Ranking 4 shapes of H₇⁶⁺

Shape I: Sites 1–7 are fixed at (0,2,1), (1,1,0), (1,1,2), (2,0,1), (2,2,1), (2,2,3) and (3,3,2), in units of 1.8/√3.
Shape II: Sites 1–7 are fixed at (0,1,0), (0,1,2), (1,0,1), (1,2,1), (2,1,0), (3,0,1) and (3,2,1), in units of 1.8/√3.
Shape III: Sites 1–7 are fixed at (0,0,1), (1,1,0), (1,1,2), (2,0,1), (2,2,1), (3,1,0) and (4,2,1), in units of 1.8/√3.
Shape IV: Sites 1–7 are fixed at (0,1,1), (1,0,0), (1,0,2), (2,1,1), (3,0,2), (3,2,2) and (4,1,1), in units of 1.8/√3.
Each site holds a proton. An electron in ℝ³ has H = −½Δ − Σ Zᵢ/rᵢ in atomic units, Zᵢ being the 7 charges and rᵢ its distances to them. How do I, II, III and IV rank by the ground energy E, and by E + U with the nuclear repulsion U?

Bounds are rounded outwards (lower ones down, upper ones up). Differences and the percentage come from the printed bounds.

First, each one's point group, its repulsion, and the upper bound from an atomic orbital exp(−Zᵢrᵢ) on the best site:
I (Cs): U = 9/1.8 + 4/√4.32 + 4/√8.64 + 3/√11.88 + 1/3.6 is in [9.433494, 9.433495]. Site 5 feels the potential 3/1.8 + 3/2.08 ≈ 3.11, and gives E ≤ −3.41.
II (Cs): U = 8/1.8 + 6/√4.32 + 3/√8.64 + 4/√11.88 is in [9.512334, 9.512335]. Site 5 feels the potential 4/1.8 + 1/2.08 + 1/2.94 ≈ 3.04, and gives E ≤ −3.34.
III (C₁): U = 9/1.8 + 5/√4.32 + 3/√8.64 + 3/√11.88 + 1/√21.6 is in [9.511800, 9.511801]. Site 4 feels the potential 3/1.8 + 2/2.08 + 1/2.94 ≈ 2.97, and gives E ≤ −3.29.
IV (C₂): U = 8/1.8 + 5/√4.32 + 2/√8.64 + 4/√11.88 + 1/3.6 + 1/√17.28 is in [9.209342, 9.209343]. Site 4 feels the potential 4/1.8 + 2/2.08 ≈ 3.18, and gives E ≤ −3.46.

By Lieb's monotonicity theorem, E can't fall if none of the 21 distances shrinks. No matching of equal nuclei does that for any two of I, II, III and IV.

Write E = −k²/2. Relative to −½Δ + k²/2, each k/rᵢ has the eigenvalue 1/n on the nth shell of Sturmians (hydrogen orbitals with exponent k) about its site. Raising these to 1/(N+1) past shell N can only strengthen the attraction, and dropping them only weaken it, so finite matrices enclose E (Birman–Schwinger). The table has these enclosures, and how many of the 6 pairs they order.
N | I | II | III | IV | by E | by E+U | time
2 | [−4.78, −2.36] | [−4.78, −2.38] | [−4.79, −2.41] | [−4.76, −2.28] | 0 | 0 | 0.1 s
4 | [−3.91, −3.60] | [−3.92, −3.63] | [−3.94, −3.60] | [−3.82, −3.47] | 0 | 0 | 0.2 s
6 | [−3.861, −3.824] | [−3.877, −3.841] | [−3.888, −3.841] | [−3.766, −3.724] | 3 | 5 | 0.4 s
8 | [−3.854, −3.838] | [−3.870, −3.854] | [−3.880, −3.864] | [−3.758, −3.742] | 4 | 5 | 2.1 s

N = 8 leaves open I/II, II/III in E, and II/III in E + U. The ground state is invariant under its point group, and the same shells give a floor ρ under the second invariant level. So an invariant Gaussian trial function with variance σ² has Temple's E ≥ ⟨H⟩ − σ²/(ρ − ⟨H⟩).
I: 523 functions (37 s) give E ≤ ⟨H⟩ ≤ −3.8482559 and σ² ≤ 3.06×10⁻⁵; with ρ = −3.15, E(I) ≥ −3.8482559 − 3.06×10⁻⁵/0.6982559 ≥ −3.848300.
II: 472 functions (33 s) give E ≤ ⟨H⟩ ≤ −3.8642369 and σ² ≤ 3.74×10⁻⁵; with ρ = −3.21, E(II) ≥ −3.8642369 − 3.74×10⁻⁵/0.6542369 ≥ −3.864295.
III: 791 functions (47 s) give E ≤ ⟨H⟩ ≤ −3.8741396 and σ² ≤ 3.09×10⁻⁵; with ρ = −3.21, E(III) ≥ −3.8741396 − 3.09×10⁻⁵/0.6641396 ≥ −3.874187.

With the best bounds above, the differences in E are II − III in [0.00984, 0.00996], I − II in [0.01593, 0.01604] and IV − I in [0.090, 0.107]. So III < II < I < IV. The widest enclosure is 14% of the least difference between III and IV, 0.1161396. The single orbitals wrongly put IV below I, I below II, IV below II, I below III, II below III and IV below III. The differences in E + U are I − IV in [0.117, 0.134], III − I in [0.052373, 0.052468] and II − III in [0.01037, 0.01049]. So IV < I < III < II.